A one-dimensional mixture of two Bose gases and two Fermi gases with contact repulsion

Spinless particles fill an infinite line, with ħ = 1, total density 1 and pair potentials λc δ(x − x′). We bound the ground-state energy per particle, E, at λ = 0.05, 0.1, 1 and 5.

Species | Density | Mass | c with A | c with B | c with C | c with D
A (boson) | 0.5 | 1 | 6 | 2 | 1 | 4
B (boson) | 0.1 | 2 | 2 | 3 | 1 | 3
C (fermion) | 0.1 | 1.25 | 1 | 1 | – | 2
D (fermion) | 0.3 | 2 | 4 | 3 | 2 | –

Bounds on E and e(γ) are rounded outwards (lower ones down, upper ones up). Gaps come from the printed numbers.

A Lieb–Liniger gas of density n, inverse mass μ and coupling g has the energy density μn³e(γ)/2, with γ = g/(μn). Here e rises from γ at weak coupling to π²/3, and is enclosed from its integral equation, at the unrounded γ. The lowest state of any symmetry is bosonic, so this is a lower bound for any set of species that share μ and g. Split H into such pieces, where the μ's of those that hold a species add to at most its 1/mass, and the g's of those that hold a pair to at most its λc. The pieces' energies add to a lower bound. Like fermions never meet, so their coupling counts as ∞.

λ | Piece | n | μ | g | γ | e(γ) ≥ | Energy
0.05 | ABD | 0.9 | 0.12 | 0.1 | 0.926 | 0.6023 | 0.02634
0.05 | ACD | 0.9 | 0.062 | 0.05 | 0.896 | 0.5871 | 0.01327
0.05 | BCD | 0.5 | 0.027 | 0.05 | 3.70 | 1.521 | 0.00257
0.05 | AD | 0.8 | 0.053 | 0.05 | 1.18 | 0.7238 | 0.00982
0.05 | A | 0.5 | 0.765 | 0.1 | 0.261 | 0.2091 | 0.01000
0.05 | C | 0.1 | 0.711 | ∞ | ∞ | 3.289 | 0.00117
0.05 | D | 0.3 | 0.238 | ∞ | ∞ | 3.289 | 0.01057
So E ≥ 0.0737.
0.1 | ABD | 0.9 | 0.23 | 0.2 | 0.966 | 0.6224 | 0.05218
0.1 | ACD | 0.9 | 0.12 | 0.1 | 0.926 | 0.6023 | 0.02634
0.1 | BCD | 0.5 | 0.05 | 0.1 | 4.00 | 1.584 | 0.00495
0.1 | AD | 0.8 | 0.0997 | 0.1 | 1.25 | 0.7574 | 0.01933
0.1 | A | 0.5 | 0.5503 | 0.2 | 0.727 | 0.4975 | 0.01711
0.1 | C | 0.1 | 0.63 | ∞ | ∞ | 3.289 | 0.00104
0.1 | D | 0.3 | 0.0003 | ∞ | ∞ | 3.289 | 0.00001
So E ≥ 0.1209.
1 | ABCD | 1 | 0.19 | 1 | 5.26 | 1.811 | 0.1720
1 | ABD | 0.9 | 0.14 | 1 | 7.94 | 2.140 | 0.1092
1 | AD | 0.8 | 0.17 | 2 | 14.7 | 2.560 | 0.1114
1 | A | 0.5 | 0.5 | 2 | 8.00 | 2.146 | 0.0671
1 | B | 0.1 | 0.17 | 1 | 58.8 | 3.077 | 0.0003
1 | C | 0.1 | 0.61 | ∞ | ∞ | 3.289 | 0.0010
So E ≥ 0.461. Unused coupling: BD 1, CD 1.
5 | ABCD | 1 | 0.36 | 5 | 13.9 | 2.526 | 0.455
5 | ABD | 0.9 | 0.14 | 5 | 39.7 | 2.982 | 0.152
5 | A | 0.5 | 0.5 | 20 | 80.0 | 3.131 | 0.098
5 | C | 0.1 | 0.44 | ∞ | ∞ | 3.289 | 0.001
So E ≥ 0.70. Unused coupling: AD 10, BB 5, BD 5, CD 5.

From above, a group of species shares one Lieb–Liniger wavefunction, with μ averaged over its particles and g over its pairs. Groups that overlap are independent, and add the mean field λc n n′ for each two of their species. Separate domains divide the line; n is then the density inside one, and its energy is weighted by its share.

λ | Group | Domain (share) | n | μ | g | γ | e(γ) ≤ | Energy
0.05 | A | 1 (1) | 0.5 | 1 | 0.3 | 0.600 | 0.4259 | 0.02662
0.05 | B | 1 (1) | 0.1 | 0.5 | 0.15 | 3.00 | 1.353 | 0.00034
0.05 | C | 1 (1) | 0.1 | 0.8 | ∞ | ∞ | 3.290 | 0.00132
0.05 | D | 1 (1) | 0.3 | 0.5 | ∞ | ∞ | 3.290 | 0.02221
Mean field adds 0.04550, so E ≤ 0.0960.
0.1 | A | 1 (1) | 0.5 | 1 | 0.6 | 1.20 | 0.7334 | 0.04584
0.1 | B | 1 (1) | 0.1 | 0.5 | 0.3 | 6.00 | 1.919 | 0.00048
0.1 | C | 1 (1) | 0.1 | 0.8 | ∞ | ∞ | 3.290 | 0.00132
0.1 | D | 1 (1) | 0.3 | 0.5 | ∞ | ∞ | 3.290 | 0.02221
Mean field adds 0.09100, so E ≤ 0.1609.
1 | AB | 1 (0.66) | 10/11 | 11/12 | 173/36 | 5.77 | 1.887 | 0.4289
1 | C | 1 (0.66) | 5/33 | 0.8 | ∞ | ∞ | 3.290 | 0.0030
1 | D | 2 (0.34) | 15/17 | 0.5 | ∞ | ∞ | 3.290 | 0.1921
Mean field adds 0.0909, so E ≤ 0.715.
5 | AB | 1 (0.62) | 30/31 | 11/12 | 865/36 | 27.1 | 2.856 | 0.736
5 | C | 2 (0.11) | 10/11 | 0.8 | ∞ | ∞ | 3.290 | 0.109
5 | D | 3 (0.27) | 10/9 | 0.5 | ∞ | ∞ | 3.290 | 0.305
So E ≤ 1.15.

Method | λ = 0.05 | λ = 0.1 | λ = 1 | λ = 5
E ≥, pieces of one species (0.04 s per λ) | 0.0504 | 0.0698 | 0.176 | 0.21
E ≥, pieces of up to two species (0.09 s) | 0.0690 | 0.1114 | 0.407 | 0.55
E ≥, pieces of up to three species (0.2 s) | 0.0737 | 0.1209 | 0.451 | 0.65
E ≥, pieces of up to four species (0.2 s) | 0.0737 | 0.1209 | 0.461 | 0.70
E ≤, all independent | 0.0960 | 0.1609 | 1.087 | 4.77
E ≤, one group | 1.2831 | 1.2831 | 1.284 | 1.29
E ≤, all apart | 0.2569 | 0.3504 | 0.886 | 1.15
E ≤, best grouping | 0.0960 | 0.1609 | 0.715 | 1.15
best gap/upper bound | 23% | 25% | 36% | 39%